Charge transfer with four strictly correlated electrons on 7 sites of a kagome lattice

A finite lattice model has four electrons, at most one per site. Along two unit vectors at 60°, the sites are A (0,0), B (0,1), C (1,1), D (2,1), E (2,2), F (0,3), G (2,3):

  A
   B C D
        E
     F   G

The Coulomb pair energy 100/r is rounded to w = 100, 58, 50, 38, 33, 29, 23 at squared distances r² = 1, 3, 4, 7, 9, 12, 19. For 0 ≤ x ≤ 1 the mean occupations are ρ = A x, B 0.6, C 0.9, D 1 − x, E 0.7, F 0.6, G 0.2. A plan is a mixture of configurations (lists of occupied sites) with these means, and V(x) is the least mean repulsion of any plan.

The pair energies are
    B   C   D   E  F   G
A 100  58  38  29 33  23
B     100  50  38 50  29
C         100  58 58  38
D             100 50  50
E                 58 100
F                     50

Lower bounds. For a potential u on the sites, let c be the least of repulsion minus summed u over the 35 configurations. Averaging over a plan gives V(x) ≥ c + Σ u_i ρ_i(x), a line of slope u_A − u_D. Each u below is optimal at the stated x, and a configuration that attains c is in brackets.
1. At x = 0, u = (0, 71, 149, 133, 87, 49, 8) has c = 337 − 331 = 6 (ACDF) and Σuρ = 401.6 − 133x, so V ≥ 407.6 − 133x.
2. At x = 1, u = (74, 140, 126, 48, 35, 51, 0) has c = 383 − 375 = 8 (ABCE) and Σuρ = 300.5 + 26x, so V ≥ 308.5 + 26x.
3. Lines 1 and 2 cross at x ≈ 0.62, where u = (59, 127, 143, 115, 72, 38, 0) has c = 383 − 401 = −18 (ABCE) and Σuρ = 393.1 − 56x, so V ≥ 375.1 − 56x.
4. Lines 1 and 3 cross at x ≈ 0.42, where u = (47, 115, 138, 122, 79, 38, 0) has c = 355 − 363 = −8 (ABDE) and Σuρ = 393.3 − 75x, so V ≥ 385.3 − 75x.
5. Lines 2 and 3 cross at x ≈ 0.81, where u = (54, 120, 131, 73, 35, 31, 0) has c = 383 − 340 = 43 (ABCE) and Σuρ = 306 − 19x, so V ≥ 349 − 19x.
6. Lines 1 and 4 cross at x ≈ 0.38, where u = (0, 68, 146, 130, 87, 46, 8) has c = 337 − 322 = 15 (ACDF) and Σuρ = 392.3 − 130x, so V ≥ 407.3 − 130x.
7. Lines 3 and 4 cross at x ≈ 0.54, where u = (59, 127, 150, 122, 79, 38, 0) has c = 383 − 415 = −32 (ABCE) and Σuρ = 411.3 − 63x, so V ≥ 379.3 − 63x.
8. Lines 3 and 5 cross at x ≈ 0.71, where u = (52, 120, 129, 73, 37, 31, 0) has c = 383 − 338 = 45 (ABCE) and Σuρ = 305.6 − 21x, so V ≥ 350.6 − 21x.

Upper bounds. At both ends, and wherever the highest line changes, a plan attains it:
x = 0: 0.4 CDEF + 0.2 BCDE + 0.2 BCDG + 0.1 BCDF + 0.1 BDEF costs 0.4·424 + 0.2·446 + 0.2·367 + 0.1·408 + 0.1·346 = 407.6.
Lines 1 and 6, x = 0.3/3 = 0.1: 0.3 CDEF + 0.2 BCDE + 0.2 BCDG + 0.1 ACDF + 0.1 BCEF + 0.1 BDEF costs 0.3·424 + 0.2·446 + 0.2·367 + 0.1·337 + 0.1·362 + 0.1·346 = 394.3.
Lines 6 and 4, x = 22/55 = 0.4: 0.3 ACEF + 0.2 BCDE + 0.2 BCDG + 0.1 ACDF + 0.1 BCEF + 0.1 BDEF costs 0.3·294 + 0.2·446 + 0.2·367 + 0.1·337 + 0.1·362 + 0.1·346 = 355.3.
Lines 4 and 7, x = 6/12 = 0.5: 0.3 ACEF + 0.2 BCDG + 0.2 BCEF + 0.1 ABDE + 0.1 ACDF + 0.1 BCDE costs 0.3·294 + 0.2·367 + 0.2·362 + 0.1·355 + 0.1·337 + 0.1·446 = 347.8.
Lines 7 and 3, x = 4.2/7 = 0.6: 0.3 ACEF + 0.2 BCDG + 0.2 BCEF + 0.1 ABCE + 0.1 ABDE + 0.1 ACDF costs 0.3·294 + 0.2·367 + 0.2·362 + 0.1·383 + 0.1·355 + 0.1·337 = 341.5.
Lines 3 and 8, x = 24.5/35 = 0.7: 0.4 ACEF + 0.2 ABCE + 0.2 BCDG + 0.1 ABDF + 0.1 BCEF costs 0.4·294 + 0.2·383 + 0.2·367 + 0.1·321 + 0.1·362 = 335.9.
Lines 8 and 5, x = 1.6/2 = 0.8: 0.4 ACEF + 0.3 ABCE + 0.1 ABDF + 0.1 BCDG + 0.1 BCFG costs 0.4·294 + 0.3·383 + 0.1·321 + 0.1·367 + 0.1·325 = 333.8.
Lines 5 and 2, x = 40.5/45 = 0.9: 0.4 ACEF + 0.3 ABCE + 0.1 ABCG + 0.1 ABDF + 0.1 BCFG costs 0.4·294 + 0.3·383 + 0.1·348 + 0.1·321 + 0.1·325 = 331.9.
x = 1: 0.4 ACEF + 0.2 ABCE + 0.2 ABCG + 0.1 ABCF + 0.1 ABEF costs 0.4·294 + 0.2·383 + 0.2·348 + 0.1·399 + 0.1·308 = 334.5.
Mixing neighbouring plans attains it in between, so V is exact throughout. Its greatest sag below its end-to-end chord is 23.25, and relative to that the largest gap was 67% with 2 lines, 17% with 3 or 4, 3.7% with 5, 1.9% with 6 and 0.81% with 7.

At a kink two potentials are optimal, so their difference stops a combination of counts n from fluctuating:
x | slope | in every optimal plan
0.1 | −133 → −130 | n(AEG) = 1
0.4 | −130 → −75 | n(AB) = 1
0.5 | −75 → −63 | n(ABC) = 2
0.6 | −63 → −56 | n(CDE) = 2
0.7 | −56 → −21 | n(G) − n(C) − 4n(E) − 5n(D) = −5, and also n(DE) = 1
0.8 | −21 → −19 | n(AC) − n(E) = 1
0.9 | −19 → 26 | 9n(D) + 5n(C) + 4n(EG) = 9, and also n(CD) = 1
For any bias b between −130 and −75, V(x) − bx is least at x = 0.4.